Ground state of 26 particles with the Yukawa repulsion exp(−r)/r in a 2D harmonic trap

26 identical classical particles move in 2 dimensions, each with the energy U = ρ²/2 at distance ρ from the centre. Each of the 325 pairs adds v = exp(−r)/r, with r the straight-line distance. Enclose the lowest energy E₀ over all configurations.

Bounds are rounded outwards (lower ones down, upper ones up). Gaps come from the printed bounds.

The tangent in r² at r = 2.14 gives v ≥ 0.14129 − 0.018849r² (rounded outwards). As Σ_pairs r² ≤ 26 Σρ², each particle is left with U − 0.490074ρ² ≥ 0, and E₀ ≥ 45.9. A regular 26-gon at ρ = 1.98 has the distances 0.477, 0.948, 1.404, 1.84, 2.25, 2.626, 2.964, 3.259, 3.506, 3.703, 3.845, 3.931, 3.96. Unrounded, they give v = 1.30, 0.409, 0.175, 0.0863, 0.0469, 0.0276, 0.0174, 0.0118, 0.00856, 0.00666, 0.00556, 0.00499, 0.00481, with U = 1.9602, so E₀ ≤ 105.7.

The best of 600 numerical descents (one mirror line), with its particles grouped by ρ, and with distances and energies from the unrounded positions:
particles | ρ | azimuths φ (°) | nearest r | ΣU | Σv within
4 | 0.57 to 0.59 | 62 153 243 333 | 0.821 | 0.67473 | 2.68116
9 | 1.29 to 1.43 | 13 53 94 132 173 211 252 292 333 | 0.84 to 0.93 | 8.33430 | 5.27835
13 | 2.18 to 2.32 | 0 28 56 83 111 139 166 194 222 250 277 305 333 | 0.89 to 1.02 | 32.48744 | 5.32888
Pairs between rows add 8.22473 (1 with 2), 2.85970 (1 with 3), 11.47175 (2 with 3). The total, verified and rounded up, gives E₀ ≤ 77.342.

Let K(x, x′) = Σ_m K_m(ρ, ρ′) cos m(φ − φ′). If each K_m is a positive semidefinite form in a few functions of ρ, then Σ_ij K, with i = j included, is a sum of squares. Subtracting it and sharing the one-body terms among the pairs gives E₀ ≥ 325 min [v − 2K(x, x′) + W(x) + W(x′)] with W = [U − K(x, x)]/25. With functions adapted to the trial configuration above, a semidefinite program picks K at sampled positions, and the minimum is then bounded rigorously on small cells, and far out by the growth of U. Its dual, the relaxed optimum, is a pair distribution that no configuration need have. The table gives its (uncertified) particle count and mean ρ in zones cut midway between the rows above. Gaps are relative to 26a|v′(a)| = 22.5, with a = 0.895 the median nearest distance.
functions for m = 0, 1, … | relaxed optimum | lower bound | gap | seconds
4 2 2 1 1 | 3.49 at 0.49, 16.55 at 1.53, 5.96 at 2.26 | 66.3 | 49% | 4.1
5 3 2 2 2 1 1 1 | 6.95 at 0.77, 5.36 at 1.57, 13.69 at 2.06 | 71.40 | 26% | 5.0
6 5 4 4 3 3 2 2 1 1 1 1 | 2.61 at 0.44, 9.01 at 1.21, 14.38 at 2.16 | 76.431 | 4.0% | 5.6
8 7 6 6 5 5 4 4 3 3 3 2 2 2 1 1 1 | 3.87 at 0.58, 9.03 at 1.35, 13.1 at 2.23 | 77.198 | 0.64% | 8.8
11 9 9 8 8 7 7 6 6 5 5 5 4 4 3 3 3 2 2 2 1 1 1 | 3.78 at 0.57, 9.2 at 1.35, 13.02 at 2.23 | 77.252 | 0.40% | 32

A harmonic costs nothing on a thin ring where its own sum vanishes. On the trial's largest row, the unrounded angles give Σ_ij cos m(φ − φ′) = 0.002, 6×10⁻⁵, 2×10⁻⁵, 0.01, 0.01, 0.0002, 0.0006, 0.03, 0.06, 1×10⁻⁵, 0.003, 0.25, 167.98, 0.36 for m = 1 to 14. Of the best kernel's gap of 0.090 (with shares from unrounded values), 23% is the trial's Σ_ij K, led by m = 4 (7%), m = 9 (6%) and m = 13 (4%). Passing from sampled positions to whole cells loses 51%, and the rest is pairs above the minimum.

The number n of particles with ρ < 0.9375 is 4 in the trial and 3.78 in the best kernel's relaxed optimum. Once n is fixed, pairs with two, one or no particles there can have separate minima. For n = 4 a new kernel gives 6 × 0.23955 + 88 × 0.237895 + 231 × 0.237585 ≥ 77.254. One more kernel is made for n = 0 to 3 together and one for n = 5 to 26 together (119 s in all), and each n takes the best bound from any kernel, the earlier ones included:
n | E, at least
0 to 1 | 77.389
2 | 77.337
3 | 77.278
4 | 77.254
5 | 77.285
6 | 77.340
7 to 26 | 77.395
Bounds above 77.342 rule out all but n = 2 to 6 for a ground state. In all, 77.254 ≤ E₀ ≤ 77.342, a gap of 0.39% against the tangent's 140%.